H₆⁵⁺ as a triangle with its edges' midpoints, lowest π state: a two-sided bound from Temple's inequality, with the next level bounded by Sturmians

An electron moves around these fixed nuclei, with positions (x, y, z) in bohr:
  1: charge 1 at (2.31, 0, 0)
  2: charge 1 at (−1.15, 2, 0)
  3: charge 1 at (−1.15, −2, 0)
  4: charge 1 at (0.58, 1, 0)
  5: charge 1 at (−1.15, 0, 0)
  6: charge 1 at (0.58, −1, 0)
E is the lowest level that is odd in z. In atomic units, without the constant repulsion between the nuclei, H = −∇²/2 + V, where V is the sum over the nuclei of −(charge)/(distance from the nucleus). The lowest such state is χ = z times a positive function, as it has no nodes beyond those that its symmetry forces. Since ∇²χ = 0, ∇²(χf) = χΔf, where Δf = ∇²f + 2∇χ·∇f/χ.
A variational calculation with many Gaussians gives E ≈ −1.90305 (computed). It guides the search, but the proof does not rely on it. The task is to bound E from both sides, without a basis set. Proved bounds are rounded outwards at each step, and the window comes from the printed bounds.

Let E₁ be the next level among states that are odd in z and even in y, as the lowest one is. On these states (H − E)(H − E₁) ≥ 0, as no level lies between. For a trial state with mean ⟨H⟩ < E₁ and variance σ² = ⟨H²⟩ − ⟨H⟩², that gives
  ⟨H⟩ − σ²/(E₁ − ⟨H⟩) ≤ E ≤ ⟨H⟩ (Temple's inequality).
E₁ may be replaced by a proved lower bound that is still above ⟨H⟩, but not by a variational estimate, which is too high. So first bound E₁ from below.

Let T = (k² − ∇²)/2. By the Birman–Schwinger principle, H has as many levels below −k²/2 as −kT⁻¹V has eigenvalues above k. For one nucleus of charge Z, that operator's eigenvalues are Z/n, and its eigenfunctions are the Sturmians of shell n, which are hydrogen-like orbitals that all have the exponent k. Keep the shells n ≤ N on each nucleus, and raise its other eigenvalues to Z/(N + 1). In the inner product ⟨f|T|g⟩, that gives
  −kT⁻¹V ≤ C + F,
where the number C is the sum of Z/(N + 1) over the nuclei, and F is the sum of Z(1/n − 1/(N + 1)) times the projection on each shell that is kept. F has finite rank, so its eigenvalues are those of a small matrix of the Sturmians' overlaps. These are polynomials times exponentials, such as (1 + kR) exp(−kR) for two 1s Sturmians a distance R apart. If C plus F's second largest eigenvalue on these states is at most k, then E₁ ≥ −k²/2. Each step tries one more shell on each group of nuclei, up to N = 3, and keeps the best if it gains enough. Here are the smallest such k, rounded up, as shells are added, where N is listed for the groups of nuclei {1, 2, 3} and {4, 5, 6}:
  N | size of the matrix | C | k | F's two largest eigenvalues | −k²/2, rounded down
  2, 2 | 4 | 2.000 | 2.18 | 0.250, 0.179 | −2.377
  3, 2 | 9 | 1.750 | 2.01 | 0.352, 0.258 | −2.021 (kept)
  2, 3 | 9 | 1.750 | 2.03 | 0.430, 0.269 | −2.061
  3, 3 | 14 | 1.500 | 1.85 | 0.566, 0.350 | −1.712 (kept)
At k = 1.85, the condition was verified in interval arithmetic, which proves E₁ ≥ −1.712.

Terms that are alike share a coefficient, and are written as sums:
  Σ is over all the nuclei
  Σ_A is over nuclei 1, 2 and 3
  Σ_B is over nuclei 4, 5 and 6
  Σ_K is over the pairs (1, 4), (1, 6), (2, 4), (2, 5), (3, 5) and (3, 6), 2.0 apart
  Σ_L is over the pairs (4, 5), (4, 6) and (5, 6), 2.0 apart
  Σ_T is over the triples (1, 4, 6), (2, 4, 5) and (3, 5, 6)
  Σ_U is over the triple (4, 5, 6)
Inside a sum, a, b and d are the electron's distances from the first, second and third nucleus. So |∇a| = 1 and Δa = 4/a, and c = ∇a·∇b is the cosine of the angle between the directions to the two nuclei. Also r² = x² + y² + z².

Now take ψ = χP, with P a combination of Slater-like functions, so that Hψ = χ(VP − ΔP/2). The variance is the mean square of Hψ/ψ − ⟨H⟩, the deviation of the local energy. The tables of regions show where that is large, but do not steer the search. Each round scans a fixed list of functions, with exponents and constants sized from the variational calculation, skipping any that are nearly combinations of those in use. Of the candidates that do not raise ⟨H⟩ too far, it keeps the one that gives the least σ². The others shown are sampled afterwards, favouring a low σ² or ⟨H⟩ but leaving out near-ties with the one kept. These rounds are only computed, and the last state is then treated rigorously.

Using the computed E, draw an exponent at random near 0.9√(−2E), and round it. Start with equal orbitals on all the nuclei, P = Σ(exp(−1.9a)).
Then ⟨H⟩ ≈ −1.616 and σ² ≈ 1.1. As ⟨H⟩ is above −1.712, this gives no lower bound yet.

Round 1. The variance comes from these regions:
  region | probability | share of σ² | mean deviation there
  within 0.5 of nucleus 1, 2 or 3 | 1% | 32% | 5
  within 0.5 of nucleus 4, 5 or 6 | 2% | 25% | 3.7
  in between | 96% | 43% | −0.1
  over 3 from every nucleus | 1% | under 0.5% | −0.6
Some of the candidates have these Laplacians:
  f = Σ_B(exp(−1.9a)), Δf = Σ_B((3.61 − 7.6/a) exp(−1.9a)).
  f = Σ_K(exp(−0.38a − 1.52b)), Δf = Σ_K((−1.52/a − 6.08/b + 0.1444(17 + 8c)) exp(−0.38a − 1.52b)).
  f = Σ_L((a + b) exp(−0.95a − 0.95b)), Δf = Σ_L((4/a − 3.8(a + b)/a + 4/b − 3.8(a + b)/b − 3.8(1 + c) + 1.805(1 + c)(a + b)) exp(−0.95a − 0.95b)).
  f = Σ_K(ab exp(−1.5a − 1.5b)), Δf = Σ_K((4a/b + 4b/a − 9a − 9b + 2c + 4.5ab − 3ac − 3bc + 4.5abc) exp(−1.5a − 1.5b)).
With the coefficients that minimize σ² for each of the 84 candidates, the results include:
  function | its coefficient | ⟨H⟩ | σ²
  Σ_B(exp(−1.9a)) | 1.1 | −1.6964 | 1.02
  Σ_K(exp(−0.38a − 1.52b)) | 57 | −1.7813 | 0.483
  Σ_L((a + b) exp(−0.95a − 0.95b)) | 8.4 | −1.8998 | 0.00791
  Σ_K(ab exp(−1.5a − 1.5b)) | 9.2 | −1.7826 | 0.169
  Σ_U((a + b + d) exp(−0.64a − 0.64b − 0.64d)) | 15 | −1.8972 | 0.0103
Keep Σ_L((a + b) exp(−0.95a − 0.95b)). Rounded, P = Σ(exp(−1.9a)) + 8 Σ_L((a + b) exp(−0.95a − 0.95b)).
Then ⟨H⟩ ≈ −1.900 and σ² ≈ 0.0079. Temple's correction is about 0.0079/0.19 ≈ 0.042.

Round 2. The variance comes from these regions:
  region | probability | share of σ² | mean deviation there
  within 0.5 of nucleus 1, 2 or 3 | under 0.5% | 2% | 0.1
  within 0.5 of nucleus 4, 5 or 6 | 1% | 8% | 0.23
  in between | 96% | 89% | within ±0.005
  over 3 from every nucleus | 3% | 1% | 0.035
Some of the candidates have these Laplacians:
  f = Σ_B(a³ exp(−1.9a)), Δf = Σ_B((18a − 19a² + 3.61a³) exp(−1.9a)).
With the coefficients that minimize σ² for each of the 83 candidates, the results include:
  function | its coefficient | ⟨H⟩ | σ²
  Σ_B(a³ exp(−1.9a)) | no gain (meaning under about 1%)
  Σ_T(exp(−0.64a − 0.64b − 0.64d)) | 35 | −1.90230 | 0.00178
  Σ_U(abd exp(−0.64a − 0.64b − 0.64d)) | no gain
  Σ_K(ab exp(−1.5a − 1.5b)) | 5.2 | −1.90210 | 0.00386
Keep Σ_T(exp(−0.64a − 0.64b − 0.64d)). Rounded, P = Σ(exp(−1.9a)) + 20 Σ_L((a + b) exp(−0.95a − 0.95b)) + 40 Σ_T(exp(−0.64a − 0.64b − 0.64d)).
Then ⟨H⟩ ≈ −1.9023 and σ² ≈ 0.0018. Temple's correction is about 0.0018/0.19 ≈ 0.0095.

Round 3. The variance comes from these regions:
  region | probability | share of σ² | mean deviation there
  within 0.5 of nucleus 1, 2 or 3 | under 0.5% | 1% | −0.13
  within 0.5 of nucleus 4, 5 or 6 | 1% | 9% | 0.14
  in between | 97% | 90% | −0.001
  over 3 from every nucleus | 2% | under 0.5% | −0.008
Some of the candidates have these Laplacians:
  f = Σ_L((a − b)² exp(−0.95a − 0.95b)), Δf = Σ_L((8(a − b)/a − 3.8(a − b)²/a − 8(a − b)/b − 3.8(a − b)²/b + 4(1 − c) + 1.805(1 + c)(a − b)²) exp(−0.95a − 0.95b)).
  f = Σ_B(a exp(−1.9a)), Δf = Σ_B((4/a − 11.4 + 3.61a) exp(−1.9a)).
  f = Σ_K(exp(−0.95a − 1.9b)), Δf = Σ_K((−3.8/a − 7.6/b + 0.9025(5 + 4c)) exp(−0.95a − 1.9b)).
  f = Σ_A(exp(−6a)), Δf = Σ_A((36 − 24/a) exp(−6a)).
With the coefficients that minimize σ² for each of the 82 candidates, the results include:
  function | its coefficient | ⟨H⟩ | σ²
  Σ_L((a − b)² exp(−0.95a − 0.95b)) | −0.74 | −1.90260 | 0.00104
  Σ_B(a exp(−1.9a)) | 1.1 | −1.90237 | 0.00171
  Σ_K(exp(−0.95a − 1.9b)) | −3.9 | −1.90273 | 9.57×10⁻⁴
  Σ_T((a + b + d) exp(−0.64a − 0.64b − 0.64d)) | 4.5 | −1.90280 | 0.00104
  Σ_A(exp(−6a)) | no gain
Keep Σ_K(exp(−0.95a − 1.9b)). Rounded, P = Σ(exp(−1.9a)) + 10 Σ_L((a + b) exp(−0.95a − 0.95b)) + 20 Σ_T(exp(−0.64a − 0.64b − 0.64d)) − 4 Σ_K(exp(−0.95a − 1.9b)).
Then ⟨H⟩ ≈ −1.9027 and σ² ≈ 9.8×10⁻⁴. Temple's correction is about 9.8×10⁻⁴/0.19 ≈ 0.0052.

Round 4. The variance comes from these regions:
  region | probability | share of σ² | mean deviation there
  within 0.5 of nucleus 1, 2 or 3 | under 0.5% | 7% | 0.17
  within 0.5 of nucleus 4, 5 or 6 | 1% | 10% | −0.08
  in between | 96% | 83% | 0.001
  over 3 from every nucleus | 3% | under 0.5% | −0.006
Some of the candidates have these Laplacians:
  f = Σ_A(a exp(−1.9a)), Δf = Σ_A((4/a − 11.4 + 3.61a) exp(−1.9a)).
  f = Σ_K(exp(−1.9a − 0.95b)), Δf = Σ_K((−7.6/a − 3.8/b + 0.9025(5 + 4c)) exp(−1.9a − 0.95b)).
  f = Σ_L(exp(−3a − 3b)), Δf = Σ_L((−12/a − 12/b + 18 + 18c) exp(−3a − 3b)).
  f = Σ_K(exp(−1.9b)/(5 + a)), Δf = Σ_K((−7.6/(b(5 + a)) + 3.61/(5 + a) − 4/(a(5 + a)²) + 3.8c/(5 + a)² + 2/(5 + a)³) exp(−1.9b)).
  f = Σ_L((a + b)² exp(−0.95a − 0.95b)), Δf = Σ_L((8(a + b)/a − 3.8(a + b)²/a + 8(a + b)/b − 3.8(a + b)²/b + 4(1 + c) − 7.6(1 + c)(a + b) + 1.805(1 + c)(a + b)²) exp(−0.95a − 0.95b)).
  f = Σ_K(ab exp(−0.95a − 0.95b)), Δf = Σ_K((4a/b + 4b/a − 1.9a(3 + c) − 1.9b(3 + c) + 2c + 1.805ab(1 + c)) exp(−0.95a − 0.95b)).
With the coefficients that minimize σ² for each of the 81 candidates, the results include:
  function | its coefficient | ⟨H⟩ | σ²
  Σ_A(a exp(−1.9a)) | 0.75 | −1.90290 | 7.17×10⁻⁴
  Σ_U(exp(−0.64a − 0.64b − 0.64d)) | 4.2 | −1.90263 | 8.73×10⁻⁴
  Σ_K(exp(−1.9a − 0.95b)) | −1.2 | −1.90277 | 8.78×10⁻⁴
  Σ_L(exp(−3a − 3b)) | 80 | −1.90277 | 6.30×10⁻⁴
  Σ_K(exp(−1.9b)/(5 + a)) | 3.9 | −1.90272 | 9.06×10⁻⁴
  Σ_L((a + b)² exp(−0.95a − 0.95b)) | 0.10 | −1.90282 | 9.06×10⁻⁴
  Σ_K(ab exp(−0.95a − 0.95b)) | 0.34 | −1.90291 | 7.25×10⁻⁴
Keep Σ_L(exp(−3a − 3b)). Rounded, P = Σ(exp(−1.9a)) + 10 Σ_L((a + b) exp(−0.95a − 0.95b)) + 20 Σ_T(exp(−0.64a − 0.64b − 0.64d)) − 4.9 Σ_K(exp(−0.95a − 1.9b)) + 80 Σ_L(exp(−3a − 3b)).
Then ⟨H⟩ ≈ −1.9028 and σ² ≈ 6.4×10⁻⁴. Temple's correction is about 6.4×10⁻⁴/0.19 ≈ 0.0034.

Round 5. The variance comes from these regions:
  region | probability | share of σ² | mean deviation there
  within 0.5 of nucleus 1, 2 or 3 | under 0.5% | 11% | 0.15
  within 0.5 of nucleus 4, 5 or 6 | 1% | 4% | −0.03
  in between | 96% | 85% | within ±0.0005
  over 3 from every nucleus | 3% | under 0.5% | −0.005
Some of the candidates have these Laplacians:
  f = Σ_K(b² exp(−1.9a)), Δf = Σ_K((10 − 7.6b²/a + 3.61b² − 7.6bc) exp(−1.9a)).
  f = Σ_K((a + b)² exp(−0.95a − 0.95b)), Δf = Σ_K((8(a + b)/a − 3.8(a + b)²/a + 8(a + b)/b − 3.8(a + b)²/b + 4(1 + c) − 7.6(1 + c)(a + b) + 1.805(1 + c)(a + b)²) exp(−0.95a − 0.95b)).
  f = Σ_K(exp(−3a − 3b)), Δf = Σ_K((−12/a − 12/b + 18 + 18c) exp(−3a − 3b)).
With the coefficients that minimize σ² for each of the 80 candidates, the results include:
  function | its coefficient | ⟨H⟩ | σ²
  Σ_K(exp(−0.38a − 1.52b)) | no gain
  Σ_A(a exp(−1.9a)) | 0.75 | −1.90296 | 3.86×10⁻⁴
  Σ_K(b² exp(−1.9a)) | 0.019 | −1.90280 | 6.21×10⁻⁴
  Σ_T((a + b + d) exp(−0.64a − 0.64b − 0.64d)) | 1.9 | −1.90298 | 3.64×10⁻⁴
  Σ_K((a + b)² exp(−0.95a − 0.95b)) | 0.096 | −1.90296 | 4.21×10⁻⁴
  Σ_K(exp(−3a − 3b)) | no gain
Keep Σ_T((a + b + d) exp(−0.64a − 0.64b − 0.64d)). Rounded, P = Σ(exp(−1.9a)) + 11 Σ_L((a + b) exp(−0.95a − 0.95b)) + 23 Σ_T(exp(−0.64a − 0.64b − 0.64d)) − 4.5 Σ_K(exp(−0.95a − 1.9b)) + 100 Σ_L(exp(−3a − 3b)) + 2 Σ_T((a + b + d) exp(−0.64a − 0.64b − 0.64d)).
Then ⟨H⟩ ≈ −1.9030 and σ² ≈ 3.7×10⁻⁴. Temple's correction is about 3.7×10⁻⁴/0.19 ≈ 0.0019.

Round 6. The variance comes from these regions:
  region | probability | share of σ² | mean deviation there
  within 0.5 of nucleus 1, 2 or 3 | under 0.5% | 6% | 0.07
  within 0.5 of nucleus 4, 5 or 6 | 1% | 4% | −0.02
  in between | 96% | 90% | within ±0.0005
  over 3 from every nucleus | 3% | under 0.5% | 0.002
Some of the candidates have these Laplacians:
  f = Σ_L(exp(−0.95a − 0.95b)/(a + b)), Δf = Σ_L((−3.8/(a(a + b)) − 3.8/(b(a + b)) + 1.805(1 + c)/(a + b) − 4/(a(a + b)²) − 4/(b(a + b)²) + 3.8(1 + c)/(a + b)² + 4(1 + c)/(a + b)³) exp(−0.95a − 0.95b)).
  f = exp(−3√(3 + r²)), Δf = (9r²/(3 + r²) + 3r²/((3 + r²)√(3 + r²)) − 15/√(3 + r²)) exp(−3√(3 + r²)).
  f = Σ_K((a² − b²) exp(−3a)), Δf = Σ_K((−24a + 12b²/a + 9a² − 9b² + 12bc) exp(−3a)).
  f = Σ_L(b exp(−1.9a) + a exp(−1.9b)), Δf = Σ_L((4/b − 7.6b/a + 3.61b − 3.8c) exp(−1.9a) + (4/a − 7.6a/b + 3.61a − 3.8c) exp(−1.9b)).
With the coefficients that minimize σ² for each of the 78 candidates, the results include:
  function | its coefficient | ⟨H⟩ | σ²
  Σ_L(exp(−0.95a − 0.95b)/(a + b)) | 7.5 | −1.903007 | 2.33×10⁻⁴
  Σ_K(b² exp(−1.9a)) | no gain
  exp(−3√(3 + r²)) | 210 | −1.903024 | 1.06×10⁻⁴
  Σ_K(exp(−0.38a − 1.52b)) | no gain
  Σ_K((a² − b²) exp(−3a)) | 0.050 | −1.902994 | 3.00×10⁻⁴
  Σ_L(b exp(−1.9a) + a exp(−1.9b)) | −0.12 | −1.902978 | 3.51×10⁻⁴
Keep exp(−3√(3 + r²)). Rounded, P = Σ(exp(−1.9a)) + 11.6 Σ_L((a + b) exp(−0.95a − 0.95b)) + 22 Σ_T(exp(−0.64a − 0.64b − 0.64d)) − 2.4 Σ_K(exp(−0.95a − 1.9b)) + 80 Σ_L(exp(−3a − 3b)) + 4 Σ_T((a + b + d) exp(−0.64a − 0.64b − 0.64d)) + 200 exp(−3√(3 + r²)).
Then ⟨H⟩ ≈ −1.90302 and σ² ≈ 1.1×10⁻⁴. Temple's correction is about 1.1×10⁻⁴/0.19 ≈ 5.8×10⁻⁴.
One more round still finds a gain, but only six rounds were planned, so stop here.

For the last state kept, integration with interval arithmetic on boxes, with separate bounds at the nuclei and far away, gives −1.903043 ≤ ⟨H⟩ ≤ −1.903005 and σ² ≤ 1.07×10⁻⁴. Temple's correction is at most 1.07×10⁻⁴/0.191 ≤ 5.61×10⁻⁴, which proves −1.903604 ≤ E ≤ −1.903005, a window of 6.0×10⁻⁴.